Raising a lower bound for paired electrons, a few operators at a time: two C–C σ bonds and one lone pair of pyruvic acid with its O3–C2–C4–O5 dihedral at 60°

Pyruvic acid (C₃H₄O₃, SMILES CC(=O)C(=O)O, with its heavy atoms numbered from the left), turned about its C2–C4 bond so that the dihedral O3–C2–C4–O5 is 60° (from 143°). Bond lengths in Å: C1–C2 1.50; C2–C4 1.54. We keep 6 electrons in 5 delocalized RHF/6-31G orbitals, named by their main parts, and freeze the other 40. Filled in the mean field: 1 = σ(C2–C4) + σ(C1–C2), 2 = σ(C2–C4) − σ(C1–C2) + p(O5), 3 = p(O5). Empty: 4 = σ*(C2–C4) − σ*(C1–C2), 5 = σ*(C2–C4) + σ*(C1–C2).

We keep only the states in which every orbital is empty or holds a pair (seniority zero), so that each orbital is a pseudospin. Let b_p remove the pair from orbital p, and n_p = b_p†b_p. Operators on different orbitals commute, b_p b_p = 0 and b_p b_p† = 1 − n_p. Then H = Σ ε_p n_p + Σ_(p<q) [V_pq n_p n_q + K_pq (b_p†b_q + b_q†b_p)], where ε is the energy of a pair, V the repulsion of two pairs and K the exchange integral. It is defined by these rounded values, in millihartree, and any others are zero.
ε1 = −5417, ε2 = −4800, ε3 = −3898, ε4 = −3391, ε5 = −2804
V12 = 1747, V13 = 1133, V14 = 2017, V15 = 1876, V23 = 1079, V24 = 1798, V25 = 1795, V34 = 1207, V35 = 940, V45 = 1735
K12 = 138, K13 = 27, K14 = 112, K15 = 42, K23 = 61, K24 = 65, K25 = 103, K34 = 25, K35 = 13, K45 = 82

E₀ is the lowest energy of this H for 3 pairs. Leaving out states can only raise the energy, so a lower bound for this H is not one for the whole active space. ⟨H⟩ is linear in the moments, the expectation values of normal-ordered products. As H is real, we can take the state to be real, so that a product and its adjoint have the same moment. Minimizing ⟨H⟩ over all values of the moments that meet a chosen set of necessary conditions is a semidefinite program, and gives a lower bound (the moment or sum-of-squares hierarchy, or bootstrap).

The conditions that we impose are:
- Products of occupations have the moments of some probability distribution over determinants with 3 pairs. Any other moment has the box bounds ±0.5.
- The square O†O has ⟨O†O⟩ ≥ 0 for every real combination O of the operators in a chosen basis, so that their moment matrix ⟨A†B⟩ is positive semidefinite. The basis can hold products of b, b† and n on up to two orbitals. The matrix has a block for each change in the number of pairs: b (with nb), b† (with nb†), b†b (with 1, n and nn), bb and b†b†. A moment enters the program when it first appears in H or in a condition, so a larger basis can bring new unknowns. So we test a candidate on the known part of its matrix, leaving out the operators whose products with it are new moments.

This H is small enough to diagonalize, so we do that first. To make a trial state, we take the main kets of the exact lowest state, and optimize and round their amplitudes. This trial state, which we don't normalize, gives an upper bound. Its kets list the orbitals that hold a pair.
ψ = 100|1 2 3⟩ − 5|2 3 4⟩ − 5|1 3 5⟩ − 3|1 3 4⟩ − |1 2 4⟩ − |2 3 5⟩
Its energy is U ≈ −10169.289, and its correlation energy, counted from its first ket, is 13.3. The orbitals hold 1.99, 1.99, 2.00, 0.01 and 0.01 electrons. By the gap we mean U minus the lower bound, and by a gain or loss a rise or fall of the lower bound. We also use E₀ to judge our progress and decide when to stop.

We start with these operators in the basis:
Block b: b1, b2, b3, b4, b5
The bound is then −10388.2.

At each step we look for single operators or small groups that would rule out the current minimizer, and shortlist them, mainly by cheap estimates that use ψ. We try each candidate by solving again, and keep the one that raises the bound most per operator. Those that we show or work through are picked afterwards: the winner, and a sample that favours large gains and violations. Choices are made before rounding, and ties or very near ties are broken arbitrarily. Gains, losses and computed bounds follow from the rounded gaps, so a very small gain or loss shows as zero. Moments, matrix entries, weights and other diagnostics are each rounded from unrounded values, so they can disagree in the last digits, or show as zero when small. Numbers are computed in floating point unless they are called proved. Proved bounds are rounded outwards, and the windows between them come from the printed numbers, as do percentages. By the minimizer we mean the optimal moments, taken near their analytic centre if they aren't unique.

The dual solution is a certificate: it writes ⟨H⟩ as the bound plus nonnegative terms, such as weighted squares. A term's slack is its value in ψ, so the slacks add up to the gap and show where the bound, or ψ, falls short. In a tight certificate, an operator's square can therefore have a large weight only if the operator nearly annihilates ψ. A certificate's split into squares isn't unique, so squares that we quote in different places can come from different splits.

Step 1. The gap is 218.9. We try 24 candidates, and show 11.
Terms with most slack, taking at most one from each block: 214(0.5 + ⟨b1†b2⟩) has 107; the square of b2 + b1 + 0.97 b3 + 0.41 b4 + … with weight 27 has 76.
(a) The minimizer has ⟨b1†b2⟩ = −0.5 (0.00 in ψ; coefficient 276 in ⟨H⟩, counting every term with this moment), ⟨n1⟩ = 1, ⟨n2⟩ = 1.00 and ⟨n1n2⟩ = 1.00. For O = b1 − 0.9 n2b1 + 0.4 b2,
⟨O†O⟩ = ⟨n1⟩ + 0.81⟨n1n2⟩ + 0.16⟨n2⟩ − 1.8⟨n1n2⟩ + 0.8⟨b1†b2⟩ = 1.00 + 0.81 + 0.16 − 1.80 − 0.40 = −0.23, against 0.17 in ψ.
Adding n2b1 would bring in the new moments ⟨n2b1†b3⟩, ⟨n2b1†b4⟩ and ⟨n2b1†b5⟩. It gains 106.9.
(b) For O = n1b2† + n2b1†,
⟨O†O⟩ = [⟨n1⟩ − ⟨n1n2⟩] + [⟨n2⟩ − ⟨n1n2⟩] + 2⟨b1†b2⟩ = 0.00 + 0.00 − 1.00 = −1.00, against 0.01 in ψ.
Adding n1b2† and n2b1† would constrain ⟨b1†b2⟩, whose box-bound term has slack 107. They gain 131.8.
(c) For O = b2 − 0.9 n1b2 + 0.4 b1,
⟨O†O⟩ = ⟨n2⟩ + 0.81⟨n1n2⟩ + 0.16⟨n1⟩ − 1.8⟨n1n2⟩ + 0.8⟨b1†b2⟩ = 1.00 + 0.81 + 0.16 − 1.80 − 0.40 = −0.23, against 0.17 in ψ.
Adding n1b2 would bring in the new moments ⟨n1b2†b3⟩, ⟨n1b2†b4⟩ and ⟨n1b2†b5⟩. It gains 115.1.
Gains from other candidates: n1, b1†b2 and n1n2 → 131.8; n1b3 → 23.6; n2b3 → 51.9; n3b2 → 54.8; b1†, b2† and b3† → 216.2; b1† and n1b2† → 131.7; b3† and n3b1† → 25.2; n1b3† and n3b1† → 25.2.
We keep n1b2. To see why n1b2 and b2 go together, note that n1b2|1 2 3⟩ = b2|1 2 3⟩. So this ket of ψ is annihilated by n1b2 − b2. Its square averages to 0.003 in ψ, against 1.0 for n1b2 alone. The new certificate has n1b2 in the square of b2 − 0.97 n1b2 + 0.13 b1 + 0.06 b3, with weight 996.

In tables, O combines the new operators, and perhaps some already in the basis, so that its square has a negative average at the minimizer.

Step 2. The gap is 103.8. We try 23 candidates, and show 7.
Terms with most slack: 114(0.5 + ⟨n1b2†b3⟩) has 57; the square of b2 − 0.94 n1b2 + 0.35 b4 + 0.2 b5 + … with weight 936 has 27.
The off-diagonal moments that lower the minimizer's energy most, relative to ψ, are ⟨b2†b3⟩ = −0.48 (0.00 in ψ; coefficient 122 in ⟨H⟩), ⟨b1†b2⟩ = −0.10 (0.00 in ψ; coefficient 276 in ⟨H⟩), ⟨b1†b3⟩ = −0.5 (0.00 in ψ; coefficient 54 in ⟨H⟩) and ⟨b1†b4⟩ = −0.077 (−0.050 in ψ; coefficient 224 in ⟨H⟩).
The minimizer has ⟨n1b2†b3⟩ = −0.5 (0.00 in ψ; coefficient 0 in ⟨H⟩), ⟨n3⟩ = 1, ⟨n1n2⟩ = 0.99 and ⟨n2n3⟩ = 1. For O = b3 − 0.9 n2b3 + 0.5 n1b2,
⟨O†O⟩ = ⟨n3⟩ + 0.81⟨n2n3⟩ + 0.25⟨n1n2⟩ − 1.8⟨n2n3⟩ + ⟨n1b2†b3⟩ = 1.00 + 0.81 + 0.25 − 1.80 − 0.50 = −0.24, against 0.26 in ψ.
Adding n2b3 would bring in the new moments ⟨n2b1†b3⟩, ⟨n2b3†b4⟩ and ⟨n2b3†b5⟩. It gains 52.4.
Other candidates:
add | O | ⟨O†O⟩ | in ψ | gain
b2†b1, b3†b1 | b2†b1 + b3†b1 | −1.0 | <0.01 | 58.0
n3b1 | b1 − 0.9 n3b1 + 0.4 b3 | −0.23 | 0.17 | 19.0
n3b2 | n1b2 − 0.9 n3b2 + 0.4 b3 | −0.22 | 0.17 | 51.3
b1†, b2†, n1b3† | n1b3† + 0.8 b1† + 0.8 b2† | −1.7 | 0.01 | 93.2
b1†, n1b2†, n1b3† | n1b3† + 0.8 b1† + 0.8 n1b2† | −1.7 | 0.01 | 93.2
n1b2†, n1b3† | n1b2† + n1b3† | −1.0 | <0.01 | 58.0
We keep n2b3. Note that n2b3|1 2 3⟩ = b3|1 2 3⟩. So this ket of ψ is annihilated by n2b3 − b3. Its square averages to 0.003 in ψ, against 1.0 for n2b3 alone. The new certificate has n2b3 in the square of b3 − n2b3 + 0.09 n1b2 + …, with weight 738.

Step 3. The gap is 51.4. We try 24 candidates, and show 8.
Terms with most slack: the square of b2 − 0.95 n1b2 + 0.37 b4 + 0.21 b5 + … with weight 992 has 26; 33(0.5 + ⟨b1†b3⟩) has 17.
(a) The minimizer has ⟨b1†b3⟩ = −0.5 (0.00 in ψ; coefficient 54 in ⟨H⟩), ⟨n1⟩ = 0.99, ⟨n3⟩ = 1 and ⟨n1n3⟩ = 0.99. For O = b3 − 0.9 n1b3 + 0.5 b1,
⟨O†O⟩ = ⟨n3⟩ + 0.81⟨n1n3⟩ + 0.25⟨n1⟩ − 1.8⟨n1n3⟩ + ⟨b1†b3⟩ = 1.00 + 0.80 + 0.25 − 1.78 − 0.50 = −0.23, against 0.26 in ψ.
Adding n1b3 would bring in the new moments ⟨n1b3†b4⟩ and ⟨n1b3†b5⟩. It gains 19.5.
(b) The minimizer has ⟨n2b1†b3⟩ = −0.50 (0.00 in ψ; coefficient 0 in ⟨H⟩) and ⟨n2n3⟩ = 0.99. For O = b1 − 0.9 n3b1 + 0.4 n2b3,
⟨O†O⟩ = ⟨n1⟩ + 0.81⟨n1n3⟩ + 0.16⟨n2n3⟩ − 1.8⟨n1n3⟩ + 0.8⟨n2b1†b3⟩ = 0.99 + 0.80 + 0.16 − 1.78 − 0.40 = −0.23, against 0.17 in ψ.
Adding n3b1 would bring in the new moments ⟨n3b1†b2⟩, ⟨n3b1†b4⟩ and ⟨n3b1†b5⟩. It gains 19.8.
(c) For O = n1b3† + n3b1†,
⟨O†O⟩ = [⟨n1⟩ − ⟨n1n3⟩] + [⟨n3⟩ − ⟨n1n3⟩] + 2⟨b1†b3⟩ = 0.00 + 0.01 − 1.00 = −0.99, against less than 0.01 in ψ.
Adding n1b3† and n3b1† gains 20.2.
Gains from other candidates: b1†b2 and b3†b2 → 19.9; n2b1 → 12.3; b1† and n1b3† → 20.2; b1† and n2b3† → 19.9; n3b1† and n2b3† → 19.9.
We keep n3b1. Note that n3b1|1 2 3⟩ = b1|1 2 3⟩. So this ket of ψ is annihilated by n3b1 − b1. Its square averages to less than 0.001 in ψ, against 1.0 for n3b1 alone. The new certificate has n3b1 in the square of b1 − n3b1 + …, with weight 1068.

If a square averages to −v at the minimizer, forcing it up to zero should raise the bound by about kv²/2, where k is its stiffness. A new operator often gains more than that, since it allows other squares too. One extra solve gives the stiffness of every square: 1/k = gᵀ(∇²Φ)⁻¹g, where g is the gradient of that average with respect to the independent moments, and Φ = −μ Σ log det is the interior-point solver's barrier, summed over the blocks and scalar inequalities, at the central path's point with μ = gap/200. These estimates can be a poor guide, so we leave them out at steps where box bounds account for much of the gap, and out of a step's table, or its set of worked examples, if that has an estimate far above the gap.

Step 4. The gap is 31.6. We try 24 candidates, and show 7.
Terms with most slack: the square of b2 − 0.95 n1b2 + 0.43 b4 + 0.23 b5 + … with weight 977 has 22.
Off the diagonal, the energy is lowered most by ⟨b1†b2⟩ = −0.11 (0.00 in ψ; coefficient 276 in ⟨H⟩), ⟨b1†b4⟩ = −0.10 (−0.05 in ψ; coefficient 224 in ⟨H⟩), ⟨b2†b3⟩ = −0.08 (0.00 in ψ; coefficient 122 in ⟨H⟩) and ⟨b2†b5⟩ = −0.074 (−0.050 in ψ; coefficient 206 in ⟨H⟩).
The minimizer has ⟨n3b1†b2⟩ = −0.11 (0.00 in ψ; coefficient 0 in ⟨H⟩), ⟨n3⟩ = 1.00, ⟨n1n3⟩ = 0.99 and ⟨n2n3⟩ = 0.99. For O = n3b1† + n3b2†,
⟨O†O⟩ = [⟨n3⟩ − ⟨n1n3⟩] + [⟨n3⟩ − ⟨n2n3⟩] + 2⟨n3b1†b2⟩ = 0.01 + 0.01 − 0.22 = −0.20, against 0.010 in ψ.
Adding n3b1† and n3b2† would give the enlarged matrix the lowest eigenvalue −0.10, whose eigenvector's square has stiffness 4400, which suggests a gain of 22. They gain 16.2.
Other candidates:
add | lowest eigenvector of the enlarged matrix | eigenvalue −v | eigenvector's square in ψ | k | kv²/2 | gain
n1b3 | 0.6 b1 − 0.6 n3b1 − 0.5 n1b3 + 0.2 b3 + … | −0.0091 | 0.0015 | 9600 | 0.4 | 0.5
n1b4 | 0.9 n1b4 + 0.5 b4 + 0.06 n3b1 + 0.04 n1b2 + … | −0.0038 | 0.0020 | 23000 | 0.2 | 0.2
n2b1 | 0.6 n2b1 − 0.5 b2 + 0.5 n1b2 − 0.3 b1 + … | −0.061 | 0.0054 | 11000 | 20 | 16.3
b2†, n3b1† | 0.7 b2† + 0.7 n3b1† | −0.10 | 0.005 | 4400 | 22 | 16.2
n1b2†, n2b1† | 0.7 n1b2† + 0.7 n2b1† | −0.10 | 0.005 | 4400 | 22 | 16.3
n2b1†, n3b2† | 0.7 n3b2† + 0.7 n2b1† | −0.10 | 0.005 | 4400 | 22 | 16.3
We keep n2b1. The new certificate has n2b1 in the square of b2 − 0.99 n1b2 + 0.15 b1 − 0.15 n2b1 + …, with weight 874.

Step 5. The gap is 15.28. We try 24 candidates, and show 8.
Terms with most slack: the square of b3 − 0.99 n2b3 + 0.45 b5 + 0.44 b4 + … with weight 457 has 9.5.
(a) The minimizer has ⟨b2†b3⟩ = −0.11 (0.00 in ψ; coefficient 122 in ⟨H⟩), ⟨n2⟩ = 0.99, ⟨n3⟩ = 1.00 and ⟨n2n3⟩ = 0.99. For O = n2b3† + 0.9 n3b2†,
⟨O†O⟩ = [⟨n2⟩ − ⟨n2n3⟩] + 0.81[⟨n3⟩ − ⟨n2n3⟩] + 1.8⟨b2†b3⟩ = 0.000 + 0.008 − 0.198 = −0.190, against 0.003 in ψ.
Adding n2b3† and n3b2† would give eigenvalue −0.11 and stiffness 4200, so we expect 25, except that a gain can't exceed the gap. They gain 10.51.
(b) The minimizer has ⟨n2n3⟩ = 0.986. For O = b2 + 0.9 b3 − 0.9 n2b3 − 0.9 n3b2,
⟨O†O⟩ = ⟨n2⟩ + 0.81⟨n3⟩ + 1.62⟨n2n3⟩ + 1.8⟨b2†b3⟩ − 3.42⟨n2n3⟩ = 0.990 + 0.810 + 1.597 − 0.198 − 3.372 = −0.173, against 0.013 in ψ.
Adding n3b2 would bring in the new moments ⟨n3b2†b4⟩ and ⟨n3b2†b5⟩, and give eigenvalue −0.065 and stiffness 10000, so we expect 21, except that a gain can't exceed the gap. It gains 10.52.
(c) The minimizer has ⟨n1b2†b3⟩ = −0.11 (0.00 in ψ; coefficient 0 in ⟨H⟩), ⟨n1⟩ = 1.00, ⟨n1n2⟩ = 0.99 and ⟨n1n3⟩ = 1.00. For O = b3†b1 + 0.9 b2†b1,
⟨O†O⟩ = [⟨n1⟩ − ⟨n1n3⟩] + 0.81[⟨n1⟩ − ⟨n1n2⟩] + 1.8⟨n1b2†b3⟩ = 0.000 + 0.008 − 0.198 = −0.190, against 0.003 in ψ.
Adding b2†b1 and b3†b1 would give eigenvalue −0.11 and stiffness 4200, so we expect 25, except that a gain can't exceed the gap. They gain 10.49.
Gains from other candidates: n1, b3†b2 and n1n2 → 10.49; n1b4 → 3.23; n2b4 → 1.77; b2† and b3† → 10.51; b2† and n2b3† → 10.51.
We keep n3b2. Note that n3b2|1 2 3⟩ = b2|1 2 3⟩. So this ket of ψ is annihilated by n3b2 − b2. Its square averages to less than 0.001 in ψ, against 1.0 for n3b2 alone. The new certificate has n3b2 in the square of b3 − 0.98 n2b3 + 0.84 b2 − 0.84 n3b2 + …, with weight 71.

Step 6. The gap is 4.76. We try 23 candidates, and show 8.
(a) The minimizer has ⟨b1†b3⟩ = −0.070 (0.00 in ψ; coefficient 54 in ⟨H⟩), ⟨n1⟩ = 1.00, ⟨n3⟩ = 1.00 and ⟨n1n3⟩ = 0.995. For O = b1 + b3 − n1b3 − 0.9 n3b1,
⟨O†O⟩ = ⟨n1⟩ + ⟨n3⟩ + 1.81⟨n1n3⟩ + 2⟨b1†b3⟩ − 3.8⟨n1n3⟩ = 1.000 + 1.000 + 1.801 − 0.140 − 3.781 = −0.120, against 0.014 in ψ.
Adding n1b3 would bring in the new moments ⟨n1b3†b4⟩ and ⟨n1b3†b5⟩, and give eigenvalue −0.046 and stiffness 3400, so we expect 3.6. It gains 2.21.
(b) The minimizer has ⟨n2b1†b3⟩ = −0.07 (0.00 in ψ; coefficient 0 in ⟨H⟩). For A = b1†b2 and B = b3†b2,
⟨A†A⟩ = ⟨n2⟩ − ⟨n1n2⟩ = 0.00
⟨A†B⟩ = ⟨n2b1†b3⟩ = −0.070, ⟨B†B⟩ = ⟨n2⟩ − ⟨n2n3⟩ = 0.00
So O = A + B has ⟨O†O⟩ = −0.14, against 0.004 in ψ.
Adding b1†b2 and b3†b2 would give eigenvalue −0.068 and stiffness 1800, so we expect 4.2. They gain 2.19.
Gains from other candidates: n1b4 → 1.24; n3b4 → 0.83; b3†, n2b1† and n1b3† → 2.19; b3† and n3b1† → 2.21; n2b1† and n1b3† → 2.19; n2b1† and n2b3† → 2.19.
We keep n1b3. Note that n1b3|1 2 3⟩ = b3|1 2 3⟩. So this ket of ψ is annihilated by n1b3 − b3. Its square averages to 0.003 in ψ, against 1.0 for n1b3 alone. The new certificate has n1b3 in the square of b1 + 0.86 b2 − 0.85 n3b1 + 0.57 b3 − 0.48 n1b3 + …, with weight 61.

Step 7. The gap is 2.547. We try 25 candidates, and show 9.
Terms with most slack: the square of n1b2 − 0.69 b2 − 0.5 b4 − 0.44 b1 + … with weight 356 has 1.8.
(a) The minimizer has ⟨n2b1†b4⟩ = −0.062 (−0.050 in ψ; coefficient 0 in ⟨H⟩), ⟨n2n4⟩ = 0.0011 (0.0026 in ψ) and ⟨n1n2⟩ = 0.99. For O = n2b4 + 0.06 n2b1,
⟨O†O⟩ = ⟨n2n4⟩ + 0.0036⟨n1n2⟩ + 0.12⟨n2b1†b4⟩ = 0.0011 + 0.0036 − 0.0074 = −0.0027, against 0.00020 in ψ.
Adding n2b4 would bring in the new moments ⟨n2n3b1†b4⟩, ⟨n2b4†b5⟩ and ⟨n1n2b3†b4⟩, and give eigenvalue −0.0048 and stiffness 44000, so we expect 0.51. It gains 0.435.
(b) The minimizer has ⟨b1†b2⟩ = −0.0025 (0.002 in ψ; coefficient 276 in ⟨H⟩), ⟨n1⟩ = 0.999, ⟨n2⟩ = 0.9928, ⟨n4⟩ = 0.01, ⟨n1n2⟩ = 0.9919 and ⟨n1b2†b4⟩ = −0.034. For O = n2b1† + 0.4 n1b2† + 0.1 b4†,
⟨O†O⟩ = [⟨n2⟩ − ⟨n1n2⟩] + 0.16[⟨n1⟩ − ⟨n1n2⟩] + 0.01[1 − ⟨n4⟩] + 0.8⟨b1†b2⟩ + 0.2⟨n2b1†b4⟩ + 0.08⟨n1b2†b4⟩ = 0.0009 + 0.0011 + 0.0099 − 0.0020 − 0.0124 − 0.0027 = −0.0052, against 0.0024 in ψ.
Adding b4†, n1b2† and n2b1† would give eigenvalue −0.0050 and stiffness 180000, so we expect 2.3. They gain 1.724.
(c) The minimizer has ⟨b2†b4⟩ = −0.034. For O = n2b1† + 0.4 b2† + 0.1 n2b4†,
⟨O†O⟩ = [⟨n2⟩ − ⟨n1n2⟩] + 0.16[1 − ⟨n2⟩] + 0.01[⟨n2⟩ − ⟨n2n4⟩] + 0.8⟨b1†b2⟩ + 0.2⟨n2b1†b4⟩ + 0.08⟨b2†b4⟩ = 0.0009 + 0.0012 + 0.0099 − 0.0020 − 0.0124 − 0.0027 = −0.0051, against 0.0023 in ψ.
Adding b2†, n2b1† and n2b4† would give eigenvalue −0.0050 and stiffness 180000, so we expect 2.3. They gain 1.731.
Gains from other candidates: b1†b3, b2†b3 and b4†b3 → 1.186; n1b4 → 0.520; b1†, b4† and n1b2† → 1.441; b1†, b4† and n4b1† → 0.520; b1†, n1b4† and n4b1† → 0.520; b2†, b4† and n2b1† → 1.726.
We keep b2†, n2b1† and n2b4†.

Step 8. The gap is 0.816. We try 23 candidates, and show 7.
Slack in each block or other part of the certificate, leaving out any that rounds to zero: determinants 0.02, b 0.52, b† 0.28.
Terms with most slack: the square of b5 + 0.33 b4 + 0.09 b2 + 0.05 b1 + … with weight 1763 has 0.31; the square of n2b1† + 0.33 b2† + 0.06 n2b4† with weight 396 has 0.28.
(a) The minimizer has ⟨n2b1†b3⟩ = −0.0007 (0.0005 in ψ; coefficient 0 in ⟨H⟩). For A = b3†, B = n2b1†, C = b4† and D = b5†,
⟨A†A⟩ = 1 − ⟨n3⟩ = 0.0002
⟨A†B⟩ = ⟨n2b1†b3⟩ = −0.0007, ⟨B†B⟩ = ⟨n2⟩ − ⟨n1n2⟩ = 0.0027
⟨A†C⟩ = ⟨b3†b4⟩ = −0.014, ⟨B†C⟩ = ⟨n2b1†b4⟩ = −0.049, ⟨C†C⟩ = 1 − ⟨n4⟩ = 1.00
⟨A†D⟩ = ⟨b3†b5⟩ = −0.006, ⟨B†D⟩ = ⟨n2b1†b5⟩ = −0.019, ⟨C†D⟩ = ⟨b4†b5⟩ = 0.00, ⟨D†D⟩ = 1 − ⟨n5⟩ = 1.00
So O = A + B + 0.06C + 0.03D has ⟨O†O⟩ = −0.0031, against 0.00042 in ψ.
Adding b3†, b4† and b5† would bring in the new moment ⟨n2b4†b5⟩, and give eigenvalue −0.0034 and stiffness 62000, so we expect 0.36. They gain 0.630, and separately they gain 0.132, 0.000 and 0.019.
(b) The minimizer has ⟨n2b1†b3⟩ = −0.0007 (0.0005 in ψ; coefficient 0 in ⟨H⟩), ⟨n2⟩ = 0.9963, ⟨n3⟩ = 0.9998, ⟨n1n2⟩ = 0.9935, ⟨n2n4⟩ = 0.00, ⟨n2b1†b4⟩ = −0.049 and ⟨n2b3†b4⟩ = −0.014. For O = b3† + 0.9 n2b1† + 0.06 n2b4†,
⟨O†O⟩ = [1 − ⟨n3⟩] + 0.81[⟨n2⟩ − ⟨n1n2⟩] + 0.0036[⟨n2⟩ − ⟨n2n4⟩] + 1.8⟨n2b1†b3⟩ + 0.12⟨n2b3†b4⟩ + 0.108⟨n2b1†b4⟩ = 0.0002 + 0.0023 + 0.0036 − 0.0013 − 0.0017 − 0.0053 = −0.0022, against 0.00011 in ψ.
Adding b3† would give eigenvalue −0.0018 and stiffness 54000, so we expect 0.087. It gains 0.132.
Gains from other candidates: b5†b1 and n2n5 → 0.048; n1b5 and n3b5 → 0.058; n2b5 → 0.053; b4†, b5† and n2b3† → 0.630; b1b2 and b2b5 → 0.048.
We keep b3†, b4† and b5†. The new certificate has b5† in the square of n2b1† + 0.39 b2† + 0.36 b3† + 0.03 b5† + …, with weight 352, and its cross terms with b5† supply 8.6 of the coefficient 26 of ⟨b3†b5⟩ in ⟨H⟩.

Step 9. The gap is 0.186. We try 28 candidates, and show 6.
Slack by part: determinants 0.014, b 0.155, b† 0.017.
Terms with most slack: the square of b5 + 0.65 b4 + 0.11 b1 + 0.07 b2 + … with weight 1328 has 0.104.
add | eigenvector | −v | in ψ | k | kv²/2 | gain
b1†b5, n1n3 | b1†b5 + 0.014 n1n3 | −0.00018 | 0.000013 | 4000000 | 0.065 | 0.024
n2b4 | 0.7 b5 − 0.7 n2b4 + … | −0.0064 | 0.00002 | 480 | 0.010 | 0.028
n2b5 | 0.7 n2b5 − 0.7 b4 + … | −0.0066 | 0.00002 | 480 | 0.010 | 0.032
b1† | 0.7 b1† + 0.7 b3† + 0.07 b4† + 0.03 b2† + … | −0.00067 | 0.000048 | 860000 | 0.19 | 0.057
n3b1† | 0.7 n3b1† + 0.7 b3† − 0.08 b2† + 0.04 b4† + … | −0.00067 | 0.000034 | 860000 | 0.19 | 0.041
n3b2† | 0.7 n2b1† − 0.7 n3b2† + 0.1 b2† + 0.05 n2b4† + … | −0.000089 | 0.0000093 | 2900000 | 0.011 | 0.012
We keep b1†.

With 13 operators added, the bound is −10169.418 and the gap is 0.129. We stop here, because little is left to gain in this way.

Gains from completing one block: b†b → 0.038; b → 0.038; b† → 0.038; bb → 0.034; b†b† → 0.018.
Putting every allowed operator into the basis would leave a gap of 0.091.

For a proof in whole numbers, we take the conditions that we chose, and leave out operators or split blocks wherever that loses little. We then search for whole numbers near their sum-of-squares certificate for 40⟨H⟩, by lattice reduction and simulated annealing. Each Gram matrix Z below is given by its lower triangle. It is positive semidefinite, since in Gaussian elimination every pivot is positive, and so Σ Z_AB ⟨A†B⟩ ≥ 0.

b5: 27685
b4: 3141 20591
b1: −462 1079 105
b2: 1497 736 7 97
n2b1: 1008 0 −58 51 73
b3: 112 229 11 12 2 3
Pivots: 27685, 20235, 34, 0.21, 0.09, 0.13

b3†: 63731
b1†: 1069 55077
b2†: 2428 29944 51938
n2b1†: −2 −4514 −24431 19664
b4†: 771 3401 1864 0 231
b5†: 408 2142 2623 −1008 139 145
Pivots: 63731, 55059, 35605, 5726, 0.04, 0.06

Subtract the averages of all these from 40⟨H⟩. For example, these coefficients of 40⟨H⟩ split as follows:
⟨b1†b2⟩: 11040 = 14 (b) + 11026 (b†)
⟨b1†b4⟩: 8960 = 2158 (b) + 6802 (b†)
⟨b1†b5⟩: 3360 = −924 (b) + 4284 (b†)
⟨b2†b3⟩: 4880 = 24 (b) + 4856 (b†)
⟨b2†b4⟩: 5200 = 1472 (b) + 3728 (b†)
⟨b2†b5⟩: 8240 = 2994 (b) + 5246 (b†)
⟨b3†b4⟩: 2000 = 458 (b) + 1542 (b†)
⟨b4†b5⟩: 6560 = 6282 (b) + 278 (b†)
The part of the remainder that has only occupations is −171122 − 161708⟨n1⟩ − 150795⟨n2⟩ − 92192⟨n3⟩ − 156000⟨n4⟩ − 139700⟨n5⟩ + 80559⟨n1n2⟩ + 45320⟨n1n3⟩ + 80680⟨n1n4⟩ + 75040⟨n1n5⟩ + 43160⟨n2n3⟩ + 71920⟨n2n4⟩ + 71800⟨n2n5⟩ + 48280⟨n3n4⟩ + 37600⟨n3n5⟩ + 69400⟨n4n5⟩.
Its lowest values on determinants are −406778 on n1n2n3, −406762 on n1n3n5, −406749 on n2n3n4, −406742 on n1n3n4, −406466 on n1n2n4 and −404497 on n2n4n5.
Every other moment cancels.
So E₀ ≥ −406778/40. The computed bound was −10169.418, so this shorter proof gives up 0.032.

With the trial state, we have proved −10169.450 ≤ E₀ ≤ −10169.288, a window of 0.162, or 1.2% of ψ's correlation energy. Our earlier diagonalization gave E₀ ≈ −10169.380, so the lower bound is off by 0.070 and the upper by 0.092.